The order of the low levels of BeHeH⁵⁺ (isosceles triangle with apex angle 120°, R = 0.6 bohr)

Two electrons move in the continuum around fixed nuclei: Be and He are each a distance R from H, at an angle of 120°, where R = 0.6. In atomic units Ĥ = h₁ + h₂ + 1/r₁₂, with h = −∇²/2 − 4/r_Be − 1/r_H − 2/r_He. Energies omit the nuclear repulsion, 2/0.6 + 4/0.6 + 8/1.0392 ≈ 17.698. The point group is Cs, with Be at (0.37, 0, 0), H at (−0.18, −0.24, 0) and He at (−0.66, 0.12, 0). Levels are numbered 1¹A′, 2¹A′, … in each sector. How much of their order can be proved?

Bounds are rounded outwards (lower ones down, upper ones up). Gaps come from the printed numbers.

The states of h below −1.17 are counted by the eigenvalues above 1 of its Birman–Schwinger kernel. Expanding that in 1950 Sturmians, with a bound on the rest, shows that eigenvalue number 31 is at most 0.968, so there are only 30: 20×a′ + 10×a″. Gaussian orbitals |i⟩ approximate those, and 4×a′ + 2×a″ more allow for correlation. Bounds on their residuals prove h ≥ Σ eᵢ|i⟩⟨i| − 1.17(1 − P), where P projects on all 36. These are the main ones used below, with their radius about the centre of charge, their mean inverse distance from each kind of centre (which shows where they sit) and their e:

orbital | √⟨r²⟩ | ⟨1/r_Be⟩ | ⟨1/r_H⟩ | ⟨1/r_He⟩ | e
1a′ | 0.527 | 3.91 | 1.83 | 1.07 | −11.734
2a′ | 0.799 | 1.44 | 1.80 | 2.31 | −7.002
3a′ | 1.01 | 1.24 | 1.36 | 1.02 | −4.811
1a″ | 1.04 | 1.22 | 1.16 | 0.95 | −4.660
4a′ | 1.4 | 1.15 | 0.91 | 0.68 | −3.963
5a′ | 1.3 | 1.05 | 1.01 | 1.17 | −3.252

Without repulsion a configuration has its bare energy, the sum of its e. A state with an electron outside P is only known to lie above −11.734 − 1.17 = −12.904, a ceiling on every bound from these orbitals. Bazley's projection restores part of the repulsion: by Cauchy–Schwarz, 1/r₁₂ is at least the operator that is (Q r₁₂ Q)⁻¹ on a set Q of configurations and 0 elsewhere, so that replacement lowers every level. Here Q holds all 1296 products, and the true Ĥ in the same space gives upper bounds (18 s). Each gap is relative to the level's distance below the one-electron ion at −11.719.

level | leading configuration (uncertified) | its bare energy | lower | upper | gap
1¹A′ | (1a′)² 97% | −11.734 − 11.734 = −23.468 | −21.363 | −21.132 | 2.5%
1³A′ | 1a′ 2a′ over 99% | −11.734 − 7.002 = −18.736 | −17.711 | −17.656 | 0.93%
2¹A′ | 1a′ 2a′ 96% | −11.734 − 7.002 = −18.736 | −17.446 | −17.285 | 2.9%
2³A′ | 1a′ 3a′ 98% | −11.734 − 4.811 = −16.545 | −15.524 | −15.480 | 1.2%
3¹A′ | 1a′ 3a′ 96% | −11.734 − 4.811 = −16.545 | −15.398 | −15.311 | 2.4%
1³A″ | 1a′ 1a″ 98% | −11.734 − 4.660 = −16.394 | −15.387 | −15.345 | 1.2%
1¹A″ | 1a′ 1a″ 96% | −11.734 − 4.660 = −16.394 | −15.274 | −15.194 | 2.3%
3³A′ | 1a′ 4a′ 97% | −11.734 − 3.963 = −15.697 | −14.843 | −14.807 | 1.2%
4¹A′ | 1a′ 4a′ 93% | −11.734 − 3.963 = −15.697 | −14.742 | −14.667 | 2.5%
4³A′ | 1a′ 5a′ 91% | −11.734 − 3.252 = −14.986 | −14.192 | −14.135 | 2.4%
5¹A′ | 1a′ 5a′ 91% | −11.734 − 3.252 = −14.986 | −14.122 | −14.012 | 4.8%

The same calculation puts every other level at −13.972 or above, so exactly 6·1 + 5·3 = 21 states lie lower, counting each level's spin and spatial degeneracy. The proved order is 1¹A′ < 1³A′ < 2¹A′ < 2³A′ < {3¹A′, 1³A″} < 1¹A″ < 3³A′ < 4¹A′ < 4³A′ < 5¹A′, with overlapping enclosures in braces.

Separate Temple–Lehmann bounds with correlated Gaussians narrow 1¹A′ to [−21.1462850, −21.1462271], 1³A′ to [−17.660577, −17.660339] and 1³A″ to [−15.349528, −15.348854].

Where one configuration makes up at least half of both a triplet and a singlet of the same symmetry, the best of these enclosures test Hund's rule. The means are those of the pure configuration in each spin:

configuration | levels | ⟨r₁₂⟩ | ⟨1/r₁₂⟩ | singlet − triplet | lower level
1a′ 2a′ | 1³A′, 2¹A′ | 1.06, 0.929 | 1.08, 1.48 | [0.214339, 0.375577] | triplet
1a′ 3a′ | 2³A′, 3¹A′ | 1.08, 0.990 | 1.09, 1.32 | [0.082, 0.213] | triplet
1a′ 1a″ | 1³A″, 1¹A″ | 1.10, 1.01 | 1.08, 1.29 | [0.074854, 0.155528] | triplet
1a′ 4a′ | 3³A′, 4¹A′ | 1.30, 1.26 | 0.915, 1.11 | [0.065, 0.176] | triplet
1a′ 5a′ | 4³A′, 5¹A′ | 1.40, 1.37 | 0.884, 1.03 | [0.013, 0.180] | triplet